A waveguide of width 4 with two bulges

x | 0 | 4 | 8 | 10 | 14 | 16 | 22 | 24
ceiling | 4 | 8 | 8 | 5 | 6 | 4 | 2 | −1
floor | 0 | 1 | 0 | −1 | −2 | −4 | −3 | −5

Two hard walls run straight between these heights, and level beyond them. Bound the eigenvalues λₙ of −∇² below the continuum.

Bounds are rounded outwards (lower ones down, upper ones up), and all levels with the potential V are rounded down. Gaps and percentages come from the printed numbers.

The continuum's edge is π²/16 = 0.6168503. A cross-section of width w costs at least V = π²/w², so the lowest level of −f″ + Vf is a lower bound. Trial states f(x) times the local transverse ground state instead see W = V + (π²(a² + ab + b²)/3 + (a − b)²/4)/w², where a and b are the floor's and ceiling's slopes. So every level of −f″ + Wf is an upper bound (Born–Huang).

x | w | a, b | Ww²
0 to 4 | 4 to 7 | 1/4, 1 | 23π²/16 + 9/64 = 14.33
4 to 8 | 7 to 8 | −1/4, 0 | 49π²/48 + 1/64 = 10.09
8 to 10 | 8 to 6 | −1/2, −3/2 | 25π²/12 + 1/4 = 20.81
10 to 14 | 6 to 8 | −1/4, 1/4 | 49π²/48 + 1/16 = 10.14
14 to 16 | 8 | −1, −1 | 2π² = 19.74
16 to 22 | 8 to 5 | 1/6, −1/3 | 37π²/36 + 1/16 = 10.21
22 to 24 | 5 to 4 | −1, −3/2 | 31π²/12 + 1/16 = 25.56

At the energy edge − κ², the solution that decays on the left starts with f′/f = κ. By Sturm, a level lies lower exactly if f has a node or ends with f′/f < −κ. In unit steps, integrate with each step's least V at κ = 0.65, and with its largest W at κ = 0.57. The integration carries unrounded values.

to x | w there | least V | f′/f | largest W | f′/f
1 | 19/4 | 0.437 | 0.546 | 0.896 | 0.728
2 | 11/2 | 0.326 | 0.442 | 0.635 | 0.626
3 | 25/4 | 0.253 | 0.348 | 0.474 | 0.501
4 | 7 | 0.201 | 0.264 | 0.367 | 0.386
5 | 29/4 | 0.188 | 0.203 | 0.206 | 0.213
6 | 15/2 | 0.175 | 0.153 | 0.192 | 0.090
7 | 31/4 | 0.164 | 0.106 | 0.179 | −0.025
8 | 8 | 0.154 | 0.059 | 0.168 | −0.159
9 | 7 | 0.154 | 0.017 | 0.425 | −0.037
10 | 6 | 0.201 | 0.024 | 0.578 | 0.233
11 | 13/2 | 0.234 | 0.061 | 0.282 | 0.180
12 | 7 | 0.201 | 0.064 | 0.240 | 0.107
13 | 15/2 | 0.175 | 0.043 | 0.207 | 0.018
14 | 8 | 0.154 | 0.002 | 0.180 | −0.096
15 | 8 | 0.154 | −0.039 | 0.308 | −0.088
16 | 8 | 0.154 | −0.083 | 0.308 | −0.079
17 | 15/2 | 0.154 | −0.135 | 0.181 | −0.211
18 | 7 | 0.175 | −0.178 | 0.208 | −0.380
19 | 13/2 | 0.201 | −0.207 | 0.242 | −0.702
20 | 6 | 0.234 | −0.212 | 0.284 | −2.397
21 | 11/2 | 0.274 | −0.169 | 0.337 | node
22 | 5 | 0.326 | −0.051 | 0.408 | –
23 | 9/2 | 0.395 | 0.144 | 1.262 | –
24 | 4 | 0.487 | 0.364 | 1.597 | –

The first ends above −0.65 with no node, so no level is below 0.1943. The second has a node, so λ₁ ≤ 0.2920. These and finer steps give these levels, where with V only the first is a bound:

step | levels with V | with W
1 | 0.1965, 0.2517, 0.3568, 0.4565, 0.5696 | 0.2823, 0.3325, 0.4406
1/4 | 0.2054, 0.2603, 0.3717, 0.4741, 0.5860 | 0.2702, 0.3178, 0.4243, 0.5985
1/32 | 0.2081, 0.2631, 0.3763, 0.4796, 0.5909 | 0.2668, 0.3141, 0.4197, 0.5909

Cutting off a lead 1.5 widths down with a Robin wall of coefficient κ leaves a tail that costs at least its threshold minus κ². So λₙ is at least the smaller of that and the cut region's n-th level, which finite elements bound by Lehmann–Goerisch. The same functions, with tails that decay at the rate κ, give upper bounds. Binding is the edge minus the upper bound.

n | κ | lower | upper | binding/edge | gap/binding
1 | 0.6097 | 0.244946 | 0.244948 | 60.3% | 0.00054%
2 | 0.5658 | 0.296624 | 0.296626 | 51.9% | 0.00062%
3 | 0.4758 | 0.390390 | 0.390391 | 36.7% | 0.00044%
4 | 0.2766 | 0.540307 | 0.540311 | 12.4% | 0.0052%

Neumann cuts at x = 0 and 24 leave level 5 at or above 0.6296, so exactly four levels lie below the edge. Of the binding energies of the first four, in steps of 1/32, V gives 110%, 110%, 106% and 179%, and W gives 94%, 95%, 87% and 34%. The stepped V also has one spurious level.